Eight pairs in 16 random-matrix levels, with repulsive pairing

A grain has 16 twofold levels at ε₁, …, ε₁₆ = 0, 0.6, 0.9, 2.8, 3.1, 6.2, 6.3, 7.1, 7.8, 8.1, 9, 9.1, 11.6, 12.3, 13.9, 15. With b_i† creating a pair in level i and n_i = b_i†b_i = 0 or 1, H = Σ 2ε_i n_i − Σ G_ij b_i†b_j, where G_ij = −1 for all i and j. Bound the lowest energy E of 16 electrons that are all paired (12,870 states).

After allowing for any numerical error, bounds are rounded outwards (lower ones down, upper ones up). Gaps come from the printed numbers.

The best single filling of eight levels gives E ≤ 54 + 8 = 62. Second-order perturbation theory lowers that by 1²/1.4 + 1²/2 + 1²/3 + 1²/3.2 + … (64 terms) ≈ 6.930, to 55.070, which the bounds below show to be under E. ⟨H⟩ is linear in the positive matrix P_ij = ⟨b_i†b_j⟩ of trace 8, and a single pair's energies are ≥ 0.26, 1.43, 2.59, 5.84, …, so E ≥ 8·0.26 = 2.08. Yang's cap of 8·9/16 = 9/2 on P's eigenvalues gives E ≥ (9/2)·0.26 + (7/2)·1.43 ≥ 6.17.

Projected BCS gives E ≤ 59.493 and diagonalization gives E ≤ 59.276, a gain of 2.724 on the single filling, and gaps are shares of that. Minimizing ⟨H⟩ under more and more conditions that every state obeys (⪰ 0 marks a Gram matrix) gives lower bounds:
(1) P ⪰ 0, ⟨n_i⟩ ≤ 1 and Σ⟨n_i⟩ = 8 (136 moments, 40 ms): E ≥ 53.999, gap 194%. This optimum has |P(6,7)| = 0.32, above √((1 − ⟨n₆⟩)(1 − ⟨n₇⟩)) = √((1 − 1.00)(1 − 1.00)), which (2) forbids.
(2) Holes, ⟨b_i b_j†⟩ ⪰ 0 (136 moments, 40 ms): E ≥ 59.239, gap 1.4%.
(3) Positive density matrices for all 120 sets of two levels (256 moments, 0.3 s): E ≥ 59.239, no gain to these digits.
(4) ⟨n_i n_j⟩ ⪰ 0 and Σ_j ⟨n_i n_j⟩ = 8⟨n_i⟩ (256 moments, 0.3 s): E ≥ 59.239, no gain to these digits.
(5) The 32 matrices ⟨m b_i†b_j + (1 − m) b_j b_i†⟩ ⪰ 0, with m = n_k or 1 − n_k and i, j ≠ k (256 moments, 0.5 s): E ≥ 59.239, no gain to these digits.
(6) Both halves of (5) separately, with Σ_(k≠i,j) ⟨n_k b_i†b_j⟩ = 7 P_ij for i ≠ j (1,936 moments, 5 s): E ≥ 59.252, gap 0.88%.
At (5), dropping (2) gives 59.109, (3) gives 59.239 and (4) gives 59.239.

Some of the moments at some of these optima (uncertified), beside the trial states':
optimum | (1) | (2) | (4) | (6) | projected BCS | diagonalization
⟨n₁⟩ | 1.00 | 0.99 | 0.99 | 0.99 | 0.99 | 0.99
⟨n₅⟩ | 1.00 | 0.99 | 0.99 | 0.99 | 0.99 | 0.99
⟨n₆⟩ | 1.00 | 0.96 | 0.96 | 0.96 | 0.98 | 0.97
⟨n₇⟩ | 1.00 | 0.96 | 0.96 | 0.96 | 0.98 | 0.96
⟨n₈⟩ | 1.00 | 0.93 | 0.93 | 0.93 | 0.97 | 0.93
⟨n₉⟩ | 0.00 | 0.07 | 0.07 | 0.07 | 0.03 | 0.07
⟨n₁₀⟩ | 0.00 | 0.05 | 0.05 | 0.05 | 0.03 | 0.04
⟨n₁₁⟩ | 0.00 | 0.02 | 0.02 | 0.02 | 0.02 | 0.02
⟨n₁₂⟩ | 0.00 | 0.02 | 0.02 | 0.02 | 0.02 | 0.02
⟨n₁₆⟩ | 0.00 | 0.01 | 0.01 | 0.01 | 0.01 | 0.01
P(8,1) | −0.15 | 0.02 | 0.02 | 0.02 | 0.01 | 0.02
P(8,7) | −0.14 | 0.05 | 0.05 | 0.05 | 0.03 | 0.05
P(8,9) | 0.00 | −0.20 | −0.20 | −0.19 | −0.09 | −0.19
P(8,10) | 0.00 | −0.14 | −0.14 | −0.14 | −0.08 | −0.14
P(8,16) | 0.00 | −0.03 | −0.03 | −0.02 | −0.04 | −0.02
P's top eigenvalue | 1.32 | 1.28 | 1.28 | 1.27 | 1.19 | 1.25

In all, E is 59.252 to 59.276, with the lower bound from step (6), whose own certificate isn't printed. Other sectors are bounded by separate runs of step (6) and of the trial states. A single electron added to level 9 blocks it and brings ε = 7.8, for an energy of 67.447 to 67.466, while 8 pairs have 59.252 to 59.276 and 9 have 75.819 to 75.840. The first minus the mean of the other two, an odd–even difference, is −0.111 to −0.069, so this odd state lies below the paired states' mean.